Classical Heisenberg spins on the close-packed bilayer, with J₁, J₁′, J₂ and J₃

The infinite close-packed bilayer consists of the integer points (x, y, z) with z = 0 or 1 and x − y ≡ z mod 3, with metric R² = x² + xy + y² + 2z². Each site has a classical unit vector S in three dimensions, and H = Σ J Sᵢ·Sⱼ, counting each pair once, with couplings labelled by symmetry class.

class | R² | example | pairs per site
1 | 3 | (0,0,0) to (1,1,0), Δz = 0 | 3
1′ | 3 | (0,0,0) to (1,0,1), Δz = ±1 | 3/2
2 | 6 | (0,0,0) to (0,2,1) | 3/2
3 | 9 | (0,0,0) to (3,0,0), Δz = 0 | 3

Bound the ground-state energy per site, E₀, for (J₁, J₁′, J₂, J₃) = (8, 5, 1, 2), (4, 2, 1, −1), (−4, 1, −2, −1) and (8, 4, 1, −4).

Decimal bounds are rounded outwards (lower ones down, upper ones up). The field that saturates the spins is rounded up, and gaps come from the printed bounds.

The Luttinger–Tisza method relaxes |S| = 1 on every site to ⟨|S|²⟩ = 1 on average. The energy is then a quadratic form in Fourier modes, so E₀ ≥ min λ(k), where λ is the lowest eigenvalue of Λ = ½ Σ J e^(ik·r), summed over the separations r from one sublattice to another. Here k·r = ux + vy, and the sublattices are those of (0,0,0) and (1,0,1). The nonzero upper entries are
Λ₁₁ = Λ₂₂ = J₁(cos(2u−v) + cos(u+v) + cos(u−2v)) + J₃(cos 3u + cos(3u−3v) + cos 3v)
Λ₁₂ = (1/2)J₁′(e^(iu) + e^(−iv) + e^(i(−u+v))) + (1/2)J₂(e^(i(2u−2v)) + e^(2iv) + e^(−2iu))

Symmetric points of the zone, with some exact eigenvalues, are:
k₁ = (0°, 0°): (6J₁ − 3J₁′ − 3J₂ + 6J₃)/2, (6J₁ + 3J₁′ + 3J₂ + 6J₃)/2
k₂ = (120°, 0°): (6J₃ − 3J₁)/2 (×2)
k₃ = (120°, 60°): (J₁′ − 2J₁ − 3J₂ − 2J₃)/2, (3J₂ − 2J₁ − J₁′ − 2J₃)/2

For (8, 5, 1, 2), in terms of each class's mean C = ⟨Sᵢ·Sⱼ⟩, the energy per site is E = 24C₁ + (15/2)C₁′ + (3/2)C₂ + 6C₃ ≥ −39. A squared sum of the spins a, b, c, … of a cluster is never negative, and averaging it over the cluster's symmetry images constrains these means. Brackets give the classes of its pairs. Elaborate squares can do better than simple ones, but are listed only where they match the best bound from λ.
On the rhombus a (2,−1,0), b (0,0,0), c (3,0,0), d (1,1,0) [ab, ac, ad, bd, cd in class 1; bc in 3], ⟨|a + b + c + d|²⟩ = 4 + 10C₁ + 2C₃, so L₁ = 2 + 5C₁ + C₃ ≥ 0.
On the regular tetrahedron a (2,−1,0), b (0,0,0), c (1,1,0), d (1,0,1) [ab, ac, bc in 1; ad, bd, cd in 1′], ⟨|a + b + c + d|²⟩ = 4 + 6C₁ + 6C₁′, so L₂ = 2 + 3C₁ + 3C₁′ ≥ 0.
On a (2,−1,0), b (0,0,0), c (3,0,0), d (1,1,0), e (1,0,1) [ab, ac, ad, bd, cd in 1; ae, be, de in 1′; ce in 2; bc in 3], L₃ = ⟨|a + b + c + d + e|²⟩ = 5 + 10C₁ + 6C₁′ + 2C₂ + 2C₃ ≥ 0.
On the centred triangle a (0,0,0), b (3,0,0), c (1,1,0), d (0,3,0) [ac, bc, cd in 1; ab, ad, bd in 3], ⟨|a + b + c + d|²⟩ = 4 + 6C₁ + 6C₃, so L₄ = 2 + 3C₁ + 3C₃ ≥ 0. So E + 47/4 = (9/4)L₁ + L₂ + (3/4)L₃ + (3/4)L₄ ≥ 0.
In floating point, λ = 21, −6, −11 at the symmetric points. The least found is −11.0032, at k = (−57.8°, 57.8°). A grid of N steps along each reciprocal period misses at most B(2π/N)²/8, where B sums bounds on Λ's second derivatives in those phases. With B = 62, the grids N = 8, 64, 8192 (refined only where needed, in interval arithmetic) have the least λ = −11, −11.0030, −11.00317, and so prove E₀ ≥ −15.8, −11.078, −11.0032, in 0.2 s.
Coplanar spins at azimuth k·r + φ on the site at r (one φ for each sublattice), with k = (−57.8°, 57.8°), φ = (0°, −140.7°), all at polar angle 90° (as whenever none is given), have C = (−0.328915, −0.330360, 0.929882, −0.337722) and E ≤ −11.0031. So −11.0032 ≤ E₀ ≤ −11.0031. Relative to the size of the upper bound, the gaps were 254% (bonds), 6.8% (squares) and 0.00091% (Luttinger–Tisza, all from the grid and rounding). The lower bound used only ⟨|S|²⟩ = 1, so it holds for every mode. The uniform mode has eigenvalue 39, so at magnetization M, E ≥ −11.0032 + 50.0032M², and a field h ≥ 100.01, which adds −hM, saturates the spins.

For (4, 2, 1, −1), E = 12C₁ + 3C₁′ + (3/2)C₂ − 3C₃ ≥ −39/2.
On (0,0,0), (1,1,0), (−1,2,0) [all pairs in class 1], ⟨|a + b + c|²⟩ = 3 + 6C₁, so L₅ = 1 + 2C₁ ≥ 0.
On the regular octahedron a (0,0,0), b (1,1,0), c (−1,2,0), d (1,0,1), e (−1,1,1), f (0,2,1) [ab, ac, bc, de, df, ef in 1; ad, ae, bd, bf, ce, cf in 1′; af, be, cd in 2], ⟨|a + b + c + d + e + f|²⟩ = 6 + 12C₁ + 12C₁′ + 6C₂, so L₆ = 1 + 2C₁ + 2C₁′ + C₂ ≥ 0. So E + 9 = (9/2)L₅ + (3/2)L₆ + 3(1 − C₃) ≥ 0.
Here λ = 9/2, −9, −7/2 at the symmetric points. The least found is −9, at k₂.
Coplanar spins with k = (120°, 0°), φ = (0°, 0°) have C = (−1/2, 0, 0, 1) and E = −9. So E₀ = −9. The gaps were 117% (bonds) and 0 (squares).

For (−4, 1, −2, −1), E = −12C₁ + (3/2)C₁′ − 3C₂ − 3C₃ ≥ −39/2.
On (0,0,0), (3,0,0), (1,0,1) [ac in 1′; bc in 2; ab in 3], ⟨|a − 2b + c|²⟩ = 6 + 2C₁′ − 4C₂ − 4C₃, so L₇ = 3 + C₁′ − 2C₂ − 2C₃ ≥ 0. So E + 33/2 = (3/2)L₇ + 12(1 − C₁) ≥ 0.
Here λ = −33/2, 3, 3/2 at the symmetric points. The least found is −33/2, at k₁.
Collinear spins with k = (0°, 0°), φ = (0°, 0°) have C = (1, 1, 1, 1) and E = −33/2. So E₀ = −33/2. The gaps were 18% (bonds) and 0 (squares).

For (8, 4, 1, −4), E = 24C₁ + 6C₁′ + (3/2)C₂ − 12C₃ ≥ −87/2. Better, E + 49/2 = L₂ + 9L₅ + (3/2)L₆ + 12(1 − C₃) ≥ 0.
Here λ = 9/2, −24, −9/2 at the symmetric points. The least found is −24.0163, at k = (118.9°, 0°). With B = 256/3, the grids N = 8, 64, 8192 have the least λ = −21.2990, −24.0072, −24.01626, and so prove E₀ ≥ −27.9, −24.111, −24.0163.
Coplanar spins with k = (118.9°, 0°), φ = (0°, 180°) have C = (−0.499814, −0.011145, 0.021918, 0.998895) and E ≤ −24.0162. So −24.0163 ≤ E₀ ≤ −24.0162. The gaps were 81% (bonds), 2.0% (squares) and 0.00042% (Luttinger–Tisza, all from the grid and rounding).